Lower bounds from smaller clusters, for charges (+1, −1, +2, −1, −1) of masses (5, 5, 1, 1, 1)

Five point charges move in continuous three-dimensional space, with H = Σ pᵢ²/2mᵢ + Σᵢ<ⱼ qᵢqⱼ/rᵢⱼ and ħ = 1. Particles 1 to 5 have charges +1, −1, +2, −1, −1 and masses 5, 5, 1, 1, 1. E is the bottom of the spectrum, at zero total momentum, with identical particles symmetric in space. Labels such as 12 name groups of particles. Bound E by splitting H.

Bounds are rounded outwards (lower ones down, upper ones up). Gaps, and percentages of them, come from the printed numbers.

If H is split into pieces, E is at least the sum of their ground energies. An attraction −g/r with kinetic energy νk²/2, where the momentum k is conjugate to the separation, has the ground energy −g²/(2ν). An isolated pair has ν = 1/mᵢ + 1/mⱼ:
attracting pairs | g | ν | energy alone
12 | 1 | 0.4 | −1.25
14, 15 | 1 | 1.2 | −5/12
23 | 2 | 1.2 | −5/3
34, 35 | 2 | 2 | −1

Drop the repulsions (13, 24, 25, 45) and divide each particle's kinetic energy equally among its attractions. Rounded down, the pairs get ν₁₂ = 1/6; ν₁₄ = ν₁₅ = 17/30; ν₂₃ = 13/30; ν₃₄ = ν₃₅ = 5/6, so E ≥ −½[1/(1/6) + 2 × 1/(17/30) + 4/(13/30) + 2 × 4/(5/6)] ≥ −14.1801. Better, particle 1 gives 0.98 to 12, 0.01 to 14 and 0.01 to 15; 2 gives 0.91 to 12 and 0.09 to 23; 3 gives 0.74 to 23, 0.13 to 34 and 0.13 to 35; 4 gives 0.38 to 14 and 0.62 to 34; 5 gives 0.38 to 15 and 0.62 to 35. Then ν₁₂ = 0.378; ν₁₄ = ν₁₅ = 0.382; ν₂₃ = 0.758; ν₃₄ = ν₃₅ = 0.75, and E ≥ −½[1/0.378 + 2 × 1/0.382 + 4/0.758 + 2 × 4/0.75] ≥ −11.9125.

At zero total momentum p₁ can be eliminated, and any combination Σcₙpₙ with cⱼ − cᵢ = 1 (and c₁ = 0) is conjugate to the separation of i and j. A semidefinite program picks
k₁₂ = p₂ + 0.678p₃ + 0.482p₄ + 0.482p₅, ν₁₂ = 0.333
k₁₄ = 0.161p₂ + 0.283p₃ + p₄ + 0.186p₅, ν₁₄ = 0.576
k₁₅ = 0.161p₂ + 0.283p₃ + 0.186p₄ + p₅, ν₁₅ = 0.576
k₂₃ = −0.18p₂ + 0.82p₃ + 0.204p₄ + 0.204p₅, ν₂₃ = 0.892
k₃₄ = −0.057p₂ − 0.378p₃ + 0.622p₄ − 0.084p₅, ν₃₄ = 1.237
k₃₅ = −0.057p₂ − 0.378p₃ − 0.084p₄ + 0.622p₅, ν₃₅ = 1.237
To three decimals, Σνk² is 0.4p₂² + 1.199p₃² + 1.198p₄² + 1.198p₅² + 0.4p₂·p₃ + 0.4p₂·p₄ + 0.4p₂·p₅ + 0.4p₃·p₄ + 0.4p₃·p₅ + 0.399p₄·p₅, and twice the kinetic energy is 0.4p₂² + 1.2p₃² + 1.2p₄² + 1.2p₅² + 0.4p₂·p₃ + 0.4p₂·p₄ + 0.4p₂·p₅ + 0.4p₃·p₄ + 0.4p₃·p₅ + 0.4p₄·p₅. Unrounded, the latter minus the former is positive semidefinite. So E ≥ −½[1/0.333 + 2 × 1/0.576 + 4/0.892 + 2 × 4/1.237] ≥ −8.7134.

A triple can also keep part of a repulsion. Each takes a positive part of the kinetic form, which fixes its three ν (rounded here, with their shares of the isolated values; the rest of each is spent in triples that lack that pair). Its energy is at least inf (hφ)/φ for its Hamiltonian h and any φ > 0 (Barta). Here log φ is a polynomial of 255 terms in compactified distances, and Bernstein expansions verify the infimum. With optimized shares:
124 (and likewise 125): potential −0.14/r₁₂ − 0.24/r₁₄ + 0.22/r₂₄, with ν₁₂ = 0.05934 (15%), ν₁₄ = 0.16325 (14%), ν₂₄ = 0.03606 (3.0%). Its pair 14 alone would have −0.1764, and the triple is above −0.17768.
145: potential −0.22/r₁₄ − 0.22/r₁₅ + 0.25/r₄₅, with ν₁₄ = 0.1674 (14%), ν₁₅ = 0.1674 (14%), ν₄₅ = 0.0380 (1.9%). Its pair 14 alone would have −0.1446, and the triple is above −0.14622.
123: potential −0.72/r₁₂ − 0.86/r₂₃ + 0.9/r₁₃, with ν₁₂ = 0.2649 (66%), ν₂₃ = 0.3780 (32%), ν₁₃ = 0.1086 (9.1%). Its pair 23 alone would have −0.9783, and the triple is above −0.98925.
234 (and likewise 235): potential −0.57/r₂₃ − 0.78/r₃₄ + 0.78/r₂₄, with ν₂₃ = 0.3534 (29%), ν₃₄ = 0.6274 (31%), ν₂₄ = 0.0636 (5.3%). Its pair 34 alone would have −0.4849, and the triple is above −0.48782.
345: potential −0.66/r₃₄ − 0.66/r₃₅ + 0.75/r₄₅, with ν₃₄ = 0.5240 (26%), ν₃₅ = 0.5240 (26%), ν₄₅ = 0.1187 (5.9%). Its pair 34 alone would have −0.4156, and the triple is above −0.41965.
134 (and likewise 135): potential −0.54/r₁₄ − 0.56/r₃₄ + 0.55/r₁₃, with ν₁₄ = 0.5646 (47%), ν₃₄ = 0.5902 (30%), ν₁₃ = 0.0047 (0.39%). Its pair 34 alone would have −0.2657, and the triple is above −0.30940.
So E ≥ −2 × 0.17768 − 0.14622 − 0.98925 − 2 × 0.48782 − 0.41965 − 2 × 0.30940 ≥ −3.5050.

From above, 300 correlated Gaussians give E ≤ −2.7445, in ball arithmetic. Relative to that energy:
pieces | E ≥ | gap | seconds
pairs, equal shares | −14.1801 | 417% | –
pairs, tuned shares | −11.9125 | 334% | –
pairs, mixed momenta | −8.7134 | 217% | 0.04
triples | −3.5050 | 28% | 120
Thus −3.5050 ≤ E ≤ −2.7445, from the row for triples. Triples close 87% of the gap that pairs leave.

The rest is uncertified. The triples' own trial energies add up to −3.4780, so up to about 3.6% of their gap comes from bounding them, and the rest from the splitting. With the repulsions dropped, the best triples would give about −8.44. In the Gaussian state the repulsion is 1.15 (13), 1.08 (24, 25) and 0.523 (45), or 46% of the pairs' gap of 5.9689. Each triple's mean in that state exceeds its bound. The last column is the loss, relative to |E|, of the best splitting without that triple and its copies.
triple | mean | excess, over all copies | loss without it
124 (×2) | −0.14687 | 0.06162 | 4.7%
145 | −0.03716 | 0.10906 | 0.99%
123 | −0.92161 | 0.06764 | 22%
234 (×2) | −0.35843 | 0.25878 | 33%
345 | −0.34268 | 0.07697 | 9.5%
134 (×2) | −0.21625 | 0.18630 | 25%

The relaxations' optimal ⟨1/r⟩, beside the Gaussian state's:
pairs | coupling | pairs' optimum | triples' optimum | Gaussians
12 | −1 | 3.00 | 1.8 | 2.11
13 | +2 | dropped | 0.46 | 0.576
14, 15 | −1 | 1.74 | 0.81 | 0.562
23 | −2 | 2.24 | 1.2 | 0.820
24, 25 | +1 | dropped | 0.43 | 0.540
34, 35 | −2 | 1.62 | 0.78 | 0.843
45 | +1 | dropped | 0.26 | 0.523